Searching for the best lower bound from a fixed number of operators: 9 electrons in 6 orbitals of HOO···Cl···H with Cl 1.91 Å from O2 and 2.02 Å from H5

The reacting complex HOO···Cl···H, with Cl 1.91 Å from O2 and 2.02 Å from H5, in a straight line. It lies in the xy plane. We keep 9 electrons in 6 delocalized ROHF/6-31G orbitals of the doublet, named by their main parts, and freeze the other 26. Filled in the mean field: 1 = σ(Cl–O2), 2 = pz(O2) + pz(Cl), 3 = p(Cl), 4 = pz(O2) − pz(Cl). Half filled: 5 = s(H5). Empty: 6 = σ*(Cl–O2).

Let a_p and b_p remove an up and a down electron from orbital p, and E_pq = a_p†a_q + b_p†b_q. Then H = Σ h_pq E_pq + ½ Σ (pq|rs) (E_pq E_rs − δ_qr E_ps) is defined by these rounded integrals, with h_pq = h_qp and (pq|rs) = (qp|rs) = (rs|pq). Any others are set to zero. That can drop small repulsion integrals, apart from their mean field, which we add to h. With that and the rounding, this H is only a model of the active space. Energies are in millihartree.
h11 = −3992, h22 = −3629, h33 = −3451, h44 = −3460, h55 = −2230, h66 = −3469, h13 = 9, h15 = −151, h16 = 14, h24 = −44, h35 = 6, h36 = −1, h56 = 399
(11|11) = 566, (11|22) = 515, (11|33) = 375, (11|44) = 398, (11|55) = 216, (11|66) = 505, (22|22) = 662, (22|33) = 285, (22|44) = 362, (22|55) = 180, (22|66) = 465, (33|33) = 536, (33|44) = 445, (33|55) = 249, (33|66) = 393, (44|44) = 477, (44|55) = 239, (44|66) = 407, (55|55) = 578, (55|66) = 263, (66|66) = 490
(12|12) = 31, (13|13) = 16, (14|14) = 14, (15|15) = 27, (16|16) = 168, (23|23) = 4, (24|24) = 108, (25|25) = 2, (26|26) = 20, (34|34) = 26, (35|35) = 3, (36|36) = 19, (45|45) = 3, (46|46) = 20, (56|56) = 53
(11|13) = −2, (11|15) = 58, (11|16) = −68, (11|24) = 57, (11|35) = −2, (11|36) = 2, (11|56) = −82, (22|13) = −5, (22|15) = 78, (22|16) = −154, (22|24) = 157, (22|35) = −2, (22|36) = 3, (22|56) = −92, (33|13) = 2, (33|15) = −10, (33|16) = 107, (33|24) = −79, (33|36) = −3, (33|56) = −23, (44|15) = 5, (44|16) = 60, (44|24) = −53, (44|36) = −2, (44|56) = −35, (55|15) = −53, (55|16) = 25, (55|24) = −27, (55|35) = 2, (55|56) = 103, (66|13) = −2, (66|15) = 38, (66|16) = −35, (66|24) = 32, (66|56) = −58
(12|25) = 6, (12|26) = −16, (12|45) = 5, (12|46) = −17, (13|16) = 4, (13|24) = −3, (13|35) = −4, (13|36) = 16, (14|25) = 3, (14|26) = −12, (14|45) = −2, (14|46) = 10, (15|16) = −51, (15|24) = 37, (15|56) = −30, (16|24) = −111, (16|36) = −3, (16|56) = 35, (23|34) = −10, (24|36) = 3, (24|56) = −29, (25|26) = −6, (25|46) = −2, (35|36) = −4, (45|46) = −4

E₀ is the lowest energy of this finite-basis H for 9 electrons with total spin 1/2. ⟨H⟩ is linear in the moments γ_pq = ⟨E_pq⟩ and Γ(pq|rs) = ⟨E_pq E_rs⟩ − δ_qr γ_ps, the spin-free one- and two-electron reduced density matrices (RDMs). As H is real, we can take the state to be real, with γ_pq = γ_qp and Γ(pq|rs) = Γ(rs|pq) = Γ(qp|sr). Minimizing ⟨H⟩ over all values of the moments that meet a chosen set of necessary conditions is a semidefinite program, and gives a lower bound (the variational 2-RDM method, or bootstrap).

Our operators are the excitations E_pq, the triplet excitations M_pq = √6 b_p†a_q, the singlet pairs S_pq = b_q a_p + b_p a_q, the triplet pairs T_pq = √6 a_q a_p, the hole pairs S† and T†, and c_p = √2 a_p and c†. The square roots only clear fractions. Averaging a state over all directions of its spin leaves γ and Γ unchanged, so we always do so, for trial states too. Then γ and Γ determine the averages of our operators' products. Normal ordering gives
⟨M_pq†M_rs⟩ = 3δ_pr γ_qs − Γ(qp|rs) − 2Γ(qs|rp)
⟨S_pq†S_rs⟩ = Γ(pr|qs) + Γ(ps|qr)

The N-representability conditions that we impose are:
- Sum rules, two for the number of electrons and one for the total spin: Σ γ_pp = 9, Σ_r Γ(pq|rr) = 8γ_pq and Σ Γ(pq|qp) = −24.
- Box bounds: 0 ≤ γ_pp ≤ 2, 0 ≤ Γ(pp|qq) ≤ 4, and any other γ is within ±1 and Γ within ±2.
- ⟨A†A⟩ ≥ 0 for each single operator A above.
- The square O†O has ⟨O†O⟩ ≥ 0 for every real combination O of the operators in a chosen basis, so that their moment matrix ⟨A†B⟩ is positive semidefinite. It has a block for each type of operator, and the constant 1 counts as type E. Complete blocks give the P (S, T), Q (S†, T†) and G (E, M) conditions.

This H is small enough to diagonalize, so we do that first. To make a trial state, we take the main kets of the exact lowest state, and optimize and round their amplitudes. This trial state, which we don't normalize, gives an upper bound. In its kets, pq creates the singlet pair a_p†b_q† + a_q†b_p†, pp creates a_p†b_p†, and a lone p creates a_p†.
ψ = 100|11 22 33 44 5⟩ − 18|22 33 44 66 5⟩ − 9|22 33 44 56 1⟩ − 7|22 33 44 55 6⟩ + 5|22 33 44 66 1⟩ − 4|16 22 33 44 5⟩ + 4|22 33 44 55 1⟩ − 3|11 22 33 66 5⟩ − 2|11 22 44 66 5⟩ − |11 33 44 66 5⟩
Its energy is U ≈ −18239.351, and its correlation energy, counted from its first ket, is 41. The orbitals hold 1.91, 2.00, 2.00, 2.00, 1.00 and 0.09 electrons. By the gap we mean U minus the lower bound, and by a gain or loss a rise or fall of the lower bound. We also solve with complete blocks beforehand, and use that bound and E₀ to judge our progress and decide when to stop.

We start with these operators in the basis:
Complete blocks: S†, T†
The bound is then −18457.1.

We may add 8 operators, and want the smallest gap. We first choose them greedily. At each step we look for single operators or small groups that would rule out the current minimizer, and shortlist them, mainly by cheap estimates that use ψ. We try each candidate by solving again, and keep the one that raises the bound most per operator. Those that we show or work through are picked afterwards: the winner, and a sample that favours large gains and violations. Choices are made before rounding, and ties or very near ties are broken arbitrarily. Gains, losses and computed bounds follow from the rounded gaps, so a very small gain or loss shows as zero. Moments, matrix entries, weights and other diagnostics are each rounded from unrounded values, so they can disagree in the last digits, or show as zero when small. Numbers are computed in floating point unless they are called proved. Proved bounds are rounded outwards, and the windows between them come from the printed numbers, as do percentages. By the minimizer we mean the optimal moments, taken near their analytic centre if they aren't unique.

In tables, O combines the new operators, and perhaps some already in the basis, so that its square has a negative average at the minimizer.

Steps 1 to 4, showing only what we keep:
step | gap | add | O | ⟨O†O⟩ | in ψ | gain
1 | 217.7 | S55, S56 | S55 + S56 | −2.5 | 0.01 | 158.6
2 | 59.1 | S16 | S56 + 0.9 S16 + 0.7 S55 | −0.25 | 0.017 | 6.4
3 | 52.7 | S66 | S66 + 0.7 S55 | −0.52 | 0.16 | 6.2
4 | 46.5 | S11 | S16 − 0.9 S66 + 0.6 S56 − 0.3 S11 | −0.27 | 0.087 | 2.6

The dual solution is a certificate: it writes ⟨H⟩ as the bound plus nonnegative terms, such as weighted squares. A term's slack is its value in ψ, so the slacks add up to the gap and show where the bound, or ψ, falls short. In a tight certificate, an operator's square can therefore have a large weight only if the operator nearly annihilates ψ. A certificate's split into squares isn't unique, so squares that we quote in different places can come from different splits. If a square averages to −v at the minimizer, forcing it up to zero should raise the bound by about kv²/2, where k is its stiffness. A new operator often gains more than that, since it allows other squares too. One extra solve gives the stiffness of every square: 1/k = gᵀ(∇²Φ)⁻¹g, where g is the gradient of that average with respect to the independent moments, and Φ = −μ Σ log det is the interior-point solver's barrier, summed over the blocks and scalar inequalities, at the central path's point with μ = gap/200.

Step 5. The gap is 43.9. We try 15 candidates, and show 6.
Slack in each block or other part of the certificate, leaving out any that rounds to zero: single operators 1.9, S 1.0, S† 20.6, T† 20.4.
Terms with most slack, taking at most one from each block: the square of T15† − 0.27 T56† + 0.16 T16† + 0.03 T24† + … with weight 75 has 18; the square of S11† + 0.82 S15† + 0.62 S55† − 0.6 S16† + … with weight 48 has 18.
add | lowest eigenvector of the enlarged matrix | eigenvalue −v | eigenvector's square in ψ | k | kv²/2 | gain
E46, E52, E64 | 0.9 E46 − 0.3 E52 + 0.2 E64 | −0.17 | 0.15 | 100 | 1.4 | 1.7
M56, M65, M66 | 0.8 M66 + 0.5 M56 + 0.2 M65 | −0.56 | 0.26 | 13 | 2.0 | 4.0
M56, M66 | 0.8 M56 + 0.7 M66 | −0.49 | 0.14 | 20 | 2.4 | 4.0
S15 | 0.7 S66 + 0.6 S55 − 0.3 S16 + 0.2 S15 + … | −0.044 | 0.021 | 260 | 0.3 | 0.8
S15, S44 | 0.8 S66 + 0.4 S55 − 0.4 S16 + 0.2 S15 + … | −0.090 | 0.058 | 160 | 0.6 | 1.4
S44 | 0.7 S66 − 0.6 S16 + 0.3 S55 + 0.1 S44 + … | −0.047 | 0.062 | 210 | 0.2 | 0.6
We keep M56 and M66. Since M56 takes an electron from the nearly empty σ*(Cl–O2), it nearly annihilates ψ, and its square averages to only 0.11 there. The new certificate has M56 in the square of M56 + 0.51 M66, with weight 13, and its cross terms with M56 supply −40 of the coefficient −116 of Γ(56|66) in ⟨H⟩.

Step 6. The gap is 39.9. We try 24 candidates, and show 12.
(a) The minimizer has Γ(16|66) = 0.10 (0.00 in ψ; coefficient −70 in ⟨H⟩, counting every term with this moment) and Γ(46|46) = −0.40 (−0.06 in ψ; coefficient 20 in ⟨H⟩). For A = S66, B = S16, C = S11 and D = S44,
⟨A†A⟩ = 2Γ(66|66) = 0.506
⟨A†B⟩ = 2Γ(16|66) = 0.201, ⟨B†B⟩ = Γ(11|66) + Γ(16|61) = 0.264
⟨A†C⟩ = 2Γ(16|16) = −0.741, ⟨B†C⟩ = 2Γ(11|16) = 0.238, ⟨C†C⟩ = 2Γ(11|11) = 3.78
⟨A†D⟩ = 2Γ(46|46) = −0.796, ⟨B†D⟩ = 2Γ(14|64) = 0.005, ⟨C†D⟩ = 2Γ(14|14) = 0.22, ⟨D†D⟩ = 2Γ(44|44) = 3.34
So O = A − 0.9B + 0.2C + 0.2D has ⟨O†O⟩ = −0.042, against 0.14 in ψ.
Adding S44 would give the enlarged matrix the lowest eigenvalue −0.079, whose eigenvector's square has stiffness 190, which suggests a gain of 0.6. It gains 1.0.
(b) The minimizer has Γ(55|66) = 0.46 (0.08 in ψ) and Γ(46|64) = −0.37 (−0.08 in ψ; coefficient 20 in ⟨H⟩). For A = M56, B = M66 and C = M44,
⟨A†A⟩ = 3γ66 − 2Γ(55|66) − Γ(56|65) = 0.09
⟨A†B⟩ = −3Γ(56|66) = −0.18, ⟨B†B⟩ = 3γ66 − 3Γ(66|66) = 0.36
⟨A†C⟩ = −Γ(44|56) − 2Γ(45|64) = 0.08, ⟨B†C⟩ = −Γ(44|66) − 2Γ(46|64) = 0.21, ⟨C†C⟩ = 3γ44 − 3Γ(44|44) = 0.32
So O = A + 0.7B − 0.6C has ⟨O†O⟩ = −0.14, against 0.22 in ψ.
Adding M44 would give eigenvalue −0.080 and stiffness 54, so we expect 0.2. It gains 0.6.
Gains from other candidates: M11 → 0.0; M22 → 0.3; M24 → 0.3; M51 → 0.7; M55 → 0.1; M61 → 0.8; S15 → 1.0; S22 → 0.4; S24 → 0.8; S35 → 0.1.
We keep S44, which takes a singlet pair from pz(O2) − pz(Cl).

With 8 operators added, the bound is −18278.3 and the gap is 38.9.

Later choices can make earlier ones redundant, so we next try swaps. We take out each of the added operators in turn, try up to 20 likely others in its place, and list the best of them. For up to seven rounds we make the best swap, unless it gains very little. After the first round, a table may show only the best swap and a random sample of the others.

Swap 1. The gap is 38.9.
take out | gap without it | put in | gap then
M56 | 43.3 | M65 | 41.1
M66 | 43.3 | M65 | 40.3
S11 | 41.8 | M61 | 40.9
S16 | 51.3 | M16 | 47.1
S44 | 39.9 | S15 | 38.9
S55 | 178.1 | M65 | 157.7
S56 | 156.5 | M65 | 140.4
S66 | 46.8 | M65 | 45.6
These swaps would gain very little, if anything, so we stop.

A greedy search favours the blocks that it has already opened. So for each block that lacks more than 6 operators at the start, we also try filling it first, and using the others only once it stops gaining. In both stages we undo any last steps that gain little per operator. These are the operators picked, with the gap after each:
Block E first: E11, E55 and E56 → 96.0; E65 → 70.8; the constant → 55.1; E16 → 41.9; E15 → 38.2; E61 → 34.2.
Block M first: M55, M65 and M66 → 149.9; M42 → 144.3; M15 → 140.1; M22 and M44 → 133.4.
Block S first: S55 and S56 → 59.1; S16 → 52.7; S66 → 46.5; S11 → 43.9; S15 → 43.1; M56 and M66 → 38.9.
Block T first: we find no operator or small group in it that is worth adding.
We also try a beam search, with a tighter shortlist. It extends each basis by only its most promising candidates, and keeps the best four such bases of each size, counting those with equal gaps as one. It ends with the same operators as the greedy search.

We can also work downwards, by completing blocks and then repeatedly dropping the new operators that the certificate needs least, until few enough are left:
blocks completed | new operators | gap with them all | left after pruning | gap
E | 37 | 9.19 | 1, E15, E24, E44, E55, E56, E61, E65 | 41.6
all | 121 | 3.02 | 1, E15, E16, E42, E55, E56, E61, E65 | 33.1
We also try completing block M, block S or block T, but even that doesn't beat the greedy choice, so we don't prune them.

The best choice that we kept is the constant, E15, E16, E42, E55, E56, E61 and E65, with a gap of 33.1 against the greedy 38.9. It has 0 operators in common with the greedy choice.

Completing every block, which gives all of P, Q and G, would leave a gap of 3.02. Adding the T1 and T2 conditions as well, ⟨O†O + OO†⟩ ≥ 0 for every cubic O, would leave 0.504.

The sum-of-squares certificate for the conditions that we chose, rounded to rational numbers and verified in exact arithmetic, proves E₀ ≥ −18272.5. These are some of its main squares:
weight | operator | slack
194 | E55 + 0.63 E56 − 0.34 E15 − 0.98 + … | 3.0
157 | S16† − 0.27 S15† − 0.18 S11† + 0.1 S56† + … | 2.4
116 | S11† + 0.27 S66† − 0.18 S56† + 0.07 S55† + … | 3.1
88 | E16 − 0.29 E42 + 0.18 E61 − 0.22 + … | 4.2
73 | T16† − 0.07 T56† − 0.03 T24† + … | 2.9
41 | T15† − 0.19 T56† + … | 6.1
Since E56 takes an electron from the nearly empty σ*(Cl–O2), it nearly annihilates ψ, and its square averages to only 0.055 there.
To see why S11† and S66† go together, note that S11†|22 33 44 66 5⟩ = S66†|11 22 33 44 5⟩. These kets have amplitudes −18 and 100 in ψ, so they cancel in S11† + 0.18 S66†. Its square averages to 0.019 in ψ, against 0.14 for S11† alone.
Note that E16|22 33 44 66 5⟩ = E61|11 22 33 44 5⟩. These kets have amplitudes −18 and 100 in ψ, so they cancel in E16 + 0.18 E61. Its square averages to 0.0072 in ψ, against 0.069 for E16 alone.

With the trial state, we have proved −18272.5 ≤ E₀ ≤ −18239.3, a window of 33.2, or 81% of ψ's correlation energy. Our earlier diagonalization gave E₀ ≈ −18239.8, so the lower bound is off by 32.7 and the upper by 0.5.